Local energies for the quantum Blume–Capel model on a tetrahedron

The bonds ⟨ij⟩ are 1–2, 1–3, 1–4, 2–3, 2–4, 3–4. For spins 1, H = Σ J SᵢᶻSⱼᶻ + Σ D (Sᵢᶻ)² − Σ h Sᵢˣ. Enclose the lowest eigenvalue E₀ for
  (a) J = −1; D = 4; h = 4
  (b) J = 2; D = 1; h = 4

Bounds are rounded outwards (lower ones down, upper ones up). Percentages come from the rounded numbers as printed.

(a) To avoid roots, write each coefficient as ψ times √2 for every site with Sᶻ = 0. No off-diagonal element is positive, so by Perron–Frobenius some ground state is nonnegative and has every symmetry. Up to the site permutations (1 2 3 4) and (1 2), and flipping all spins, the amplitudes (with their weights) are ψ₁ on ↑↑↑↑ (2), ψ₂ on ↑↑↑0 (16), ψ₃ on ↑↑↑↓ (8), ψ₄ on ↑↑00 (48), ψ₅ on ↑↑0↓ (48), ψ₆ on ↑↑↓↓ (6), ψ₇ on ↑000 (64), ψ₈ on ↑00↓ (48), ψ₉ on 0000 (16). The weight w counts the configurations that share an amplitude, times 2 for each site with Sᶻ = 0. H is symmetric for the squared norm Σ wψ², and ⟨H⟩ = Σ wψ(Hψ)/Σ wψ². On the amplitudes, H acts as
  (Hψ)₁ = 10ψ₁ − 16ψ₂
  (Hψ)₂ = −2ψ₁ + 9ψ₂ − 2ψ₃ − 12ψ₄
  (Hψ)₃ = −4ψ₂ + 16ψ₃ − 12ψ₅
  (Hψ)₄ = −4ψ₂ + 7ψ₄ − 4ψ₅ − 8ψ₇
  (Hψ)₅ = −2ψ₃ − 4ψ₄ + 13ψ₅ − 2ψ₆ − 8ψ₈
  (Hψ)₆ = −16ψ₅ + 18ψ₆
  (Hψ)₇ = −6ψ₄ + 4ψ₇ − 6ψ₈ − 4ψ₉
  (Hψ)₈ = −8ψ₅ − 8ψ₇ + 9ψ₈
  (Hψ)₉ = −16ψ₇
The row sums are −6, −7, 0, −9, −3, 2, −12, −7, −16, so E₀ ≥ −16 (Gershgorin).

For any positive ψ, the lowest level is a weighted average of the entry-by-entry ratios Hψ/ψ, as the overlap of ψ with that nonnegative ground state shows. So the least ratio is a lower bound (Barta), while ⟨H⟩ is an upper bound. ψ = (3, 3, 2, 3, 2, 2, 4, 3, 6) gives Hψ = (−18, −19, −4, −31, −18, 4, −44, −21, −64), with ratios of about −6, −6.33, −2, −10.33, −9, 2, −11, −7, −10.67. The least gives E₀ ≥ −11, and ⟨H⟩ = (−108 − 912 − 64 − 4464 − 1728 + 48 − 11264 − 3024 − 6144)/(18 + 144 + 32 + 432 + 192 + 24 + 1024 + 432 + 576) = −4610/479 ≤ −9.6242.

ψ = (5, 6, 3, 7, 4, 3, 10, 6, 16) gives Hψ = (−46, −46, −24, −71, −36, −10, −102, −58, −160), with ratios of about −9.2, −7.67, −8, −10.14, −9, −3.33, −10.2, −9.67, −10. The least gives E₀ ≥ −51/5 = −10.2, and ⟨H⟩ = (−460 − 4416 − 576 − 23856 − 6912 − 180 − 65280 − 16704 − 40960)/(50 + 576 + 72 + 2352 + 768 + 54 + 6400 + 1728 + 4096) = −9959/1006 ≤ −9.8996.

Hence −10.2 ≤ E₀ ≤ −9.8996, a gap of 3.0% of the trial energy's depth below the best unsymmetrized configuration (at 0). Numerically (uncertified) E₀ ≈ −9.9281, so the lower bound has 91% of the slack.

(b) Now
  (Hψ)₁ = 16ψ₁ − 16ψ₂
  (Hψ)₂ = −2ψ₁ + 9ψ₂ − 2ψ₃ − 12ψ₄
  (Hψ)₃ = −4ψ₂ + 4ψ₃ − 12ψ₅
  (Hψ)₄ = −4ψ₂ + 4ψ₄ − 4ψ₅ − 8ψ₇
  (Hψ)₅ = −2ψ₃ − 4ψ₄ + ψ₅ − 2ψ₆ − 8ψ₈
  (Hψ)₆ = −16ψ₅
  (Hψ)₇ = −6ψ₄ + ψ₇ − 6ψ₈ − 4ψ₉
  (Hψ)₈ = −8ψ₅ − 8ψ₇
  (Hψ)₉ = −16ψ₇
The row sums are 0, −7, −12, −12, −15, −16, −15, −16, −16, so E₀ ≥ −16.

ψ = (3, 4, 6, 6, 8, 9, 8, 9, 9) gives Hψ = (−16, −54, −88, −88, −118, −128, −118, −128, −128), with ratios of about −5.33, −13.5, −14.67, −14.67, −14.75, −14.22, −14.75, −14.22, −14.22. The least gives E₀ ≥ −59/4 = −14.75, and ⟨H⟩ = (−96 − 3456 − 4224 − 25344 − 45312 − 6912 − 60416 − 55296 − 18432)/(18 + 256 + 288 + 1728 + 3072 + 486 + 4096 + 3888 + 1296) ≤ −14.5087.

ψ = (17, 32, 51, 51, 68, 75, 68, 75, 75) gives Hψ = (−240, −460, −740, −740, −988, −1088, −988, −1088, −1088), with ratios of about −14.12, −14.375, −14.51, −14.51, −14.53, −14.51, −14.53, −14.51, −14.51. The least gives E₀ ≥ −247/17 ≥ −14.5295, and ⟨H⟩ = (−8160 − 235520 − 301920 − 1811520 − 3224832 − 489600 − 4299776 − 3916800 − 1305600)/(578 + 16384 + 20808 + 124848 + 221952 + 33750 + 295936 + 270000 + 90000) ≤ −14.5158.

Hence −14.5295 ≤ E₀ ≤ −14.5158, a gap of 0.094% of the trial energy's depth below the best unsymmetrized configuration (at 0). Numerically E₀ ≈ −14.5159, so the lower bound has over 99% of the slack.